Lehmann's and Ritz's bounds from two functions for a linear rotor in an axial field

(a) A linear rotor has H = L² + V with V = 4 cos θ + (1/2) cos²θ, in units of its rotational constant. E₀ < E₁ < … are its levels with L_z = 2. Enclose E₀ and E₁ with 2 × 2 matrices.
(b) As in (a), with V = 4 cos θ + 2 cos²θ.
(c) As in (a), with V = 4 cos θ + 4 cos²θ.

Bounds, including those on roots, are rounded outwards (lower ones down, upper ones up). Percentage gaps come from the rounded numbers as printed.

(a) Writing ψ = f(θ) sin²θ e^(2iϕ) turns H into −∇² + V on f, where ∇²f = f″ + 5f′ cot θ, with weight sin⁵θ, and V gains the constant 6. With c = cos θ ∈ [−1, 1] and the constant 6 included, V = c²/2 + 4c + 6.

Without V, level n is n(n + 5). Since
  V − 5/2 = c²/2 + 4c + 7/2 = (c + 1)(c/2 + 7/2) ≥ 0
min–max gives E₂ ≥ 14 + 5/2 = 33/2.

Put K = H − 33/2, and take χ₁ = 1 and χ₂ = c. Then Kχ₁ = c²/2 + 4c − 21/2 and Kχ₂ = c³/2 + 4c² − 9c/2. Averaging over the normalized measure, ⟨cⁿ⁺²⟩/⟨cⁿ⟩ = (n + 1)/(n + 7) and odd moments vanish, so ⟨c²⟩ = 1/7, ⟨c⁴⟩ = 1/21 and ⟨c⁶⟩ = 5/231. Then
  A₁₁ = (χ₁, Kχ₁) = ⟨c²/2 + 4c − 21/2⟩ = 1/14 − 21/2 = −73/7
  A₁₂ = (χ₁, Kχ₂) = ⟨c³/2 + 4c² − 9c/2⟩ = 4/7
  A₂₂ = (χ₂, Kχ₂) = ⟨c⁴/2 + 4c³ − 9c²/2⟩ = 1/42 − 9/14 = −13/21
  B₁₁ = (Kχ₁, Kχ₁) = ⟨c⁴/4 + 4c³ + 11c²/2 − 84c + 441/4⟩ = 1/84 + 11/14 + 441/4 = 2332/21
  B₁₂ = (Kχ₁, Kχ₂) = ⟨c⁵/4 + 4c⁴ + 17c³/2 − 60c² + 189c/4⟩ = 4/21 − 60/7 = −176/21
  B₂₂ = (Kχ₂, Kχ₂) = ⟨c⁶/4 + 4c⁵ + 23c⁴/2 − 36c³ + 81c²/4⟩ = 5/924 + 23/42 + 81/28 = 796/231
and the overlaps are S = [[1, 0], [0, 1/7]]. A is negative definite, with determinant 901/147.

Write E = 33/2 − s. Ritz's det(A + sS) = 0 is 21s² − 310s + 901 = 0, with roots of at least 10.7829 and 3.9789. Lehmann's det(B + sA) = 0 is 29733s² − 461336s + 1515536 = 0, with roots of at most 10.7936 and 4.7225. The latter is Ritz's method for 1/K on the vectors Kχ, and gives lower bounds on E₀ and E₁, since K has no third negative level.

So 5.7064 ≤ E₀ ≤ 5.7171 and 11.7775 ≤ E₁ ≤ 12.5211, gaps of 0.17% and 12% of the numerical spacing. The uncertified numerical values are 5.70982 and 12.15005.

(b) With c = cos θ ∈ [−1, 1] and the constant 6 included, V = 2c² + 4c + 6.

Without V, level n is n(n + 5). Since
  V − 4 = 2c² + 4c + 2 = 2(c + 1)² ≥ 0
min–max gives E₂ ≥ 14 + 4 = 18.

Put K = H − 18, and take χ₁ = 1 and χ₂ = c. Then Kχ₁ = 2c² + 4c − 12 and Kχ₂ = 2c³ + 4c² − 6c. Averaging over the normalized measure, ⟨cⁿ⁺²⟩/⟨cⁿ⟩ = (n + 1)/(n + 7) and odd moments vanish, so ⟨c²⟩ = 1/7, ⟨c⁴⟩ = 1/21 and ⟨c⁶⟩ = 5/231. Then
  A₁₁ = (χ₁, Kχ₁) = ⟨2c² + 4c − 12⟩ = 2/7 − 12 = −82/7
  A₁₂ = (χ₁, Kχ₂) = ⟨2c³ + 4c² − 6c⟩ = 4/7
  A₂₂ = (χ₂, Kχ₂) = ⟨2c⁴ + 4c³ − 6c²⟩ = 2/21 − 6/7 = −16/21
  B₁₁ = (Kχ₁, Kχ₁) = ⟨4c⁴ + 16c³ − 32c² − 96c + 144⟩ = 4/21 − 32/7 + 144 = 2932/21
  B₁₂ = (Kχ₁, Kχ₂) = ⟨4c⁵ + 16c⁴ − 20c³ − 72c² + 72c⟩ = 16/21 − 72/7 = −200/21
  B₂₂ = (Kχ₂, Kχ₂) = ⟨4c⁶ + 16c⁵ − 8c⁴ − 48c³ + 36c²⟩ = 20/231 − 8/21 + 36/7 = 160/33
and the overlaps are S = [[1, 0], [0, 1/7]]. A is negative definite, with determinant 1264/147.

Write E = 18 − s. Ritz's det(A + sS) = 0 is 21s² − 358s + 1264 = 0, with roots of at least 12.05436 and 4.99324. Lehmann's det(B + sA) = 0 is 2607s² − 46172s + 177740 = 0, with roots of at most 12.05538 and 5.6554.

So 5.94462 ≤ E₀ ≤ 5.94564 and 12.34460 ≤ E₁ ≤ 13.00676, gaps of 0.015% and 9.9% of the numerical spacing. The uncertified numerical values are 5.945104 and 12.621249.

(c) With c = cos θ ∈ [−1, 1] and the constant 6 included, V = 4c² + 4c + 6.

Without V, level n is n(n + 5). Since
  V − 5 = 4c² + 4c + 1 = 4(c + 1/2)² ≥ 0
min–max gives E₂ ≥ 14 + 5 = 19.

Put K = H − 19, and take χ₁ = 1 and χ₂ = c. Then Kχ₁ = 4c² + 4c − 13 and Kχ₂ = 4c³ + 4c² − 7c. Averaging over the normalized measure, ⟨cⁿ⁺²⟩/⟨cⁿ⟩ = (n + 1)/(n + 7) and odd moments vanish, so ⟨c²⟩ = 1/7, ⟨c⁴⟩ = 1/21 and ⟨c⁶⟩ = 5/231. Then
  A₁₁ = (χ₁, Kχ₁) = ⟨4c² + 4c − 13⟩ = 4/7 − 13 = −87/7
  A₁₂ = (χ₁, Kχ₂) = ⟨4c³ + 4c² − 7c⟩ = 4/7
  A₂₂ = (χ₂, Kχ₂) = ⟨4c⁴ + 4c³ − 7c²⟩ = 4/21 − 1 = −17/21
  B₁₁ = (Kχ₁, Kχ₁) = ⟨16c⁴ + 32c³ − 88c² − 104c + 169⟩ = 16/21 − 88/7 + 169 = 3301/21
  B₁₂ = (Kχ₁, Kχ₂) = ⟨16c⁵ + 32c⁴ − 64c³ − 80c² + 91c⟩ = 32/21 − 80/7 = −208/21
  B₂₂ = (Kχ₂, Kχ₂) = ⟨16c⁶ + 32c⁵ − 40c⁴ − 56c³ + 49c²⟩ = 80/231 − 40/21 + 7 = 419/77
and the overlaps are S = [[1, 0], [0, 1/7]]. A is negative definite, with determinant 477/49.

Write E = 19 − s. Ritz's det(A + sS) = 0 is 21s² − 380s + 1431 = 0, with roots of at least 12.7512 and 5.344. Lehmann's det(B + sA) = 0 is 47223s² − 890452s + 3673453 = 0, with roots of at most 12.76 and 6.0964.

So 6.2400 ≤ E₀ ≤ 6.2488 and 12.9036 ≤ E₁ ≤ 13.6560, gaps of 0.13% and 11% of the numerical spacing. The uncertified numerical values are 6.24193 and 13.24005.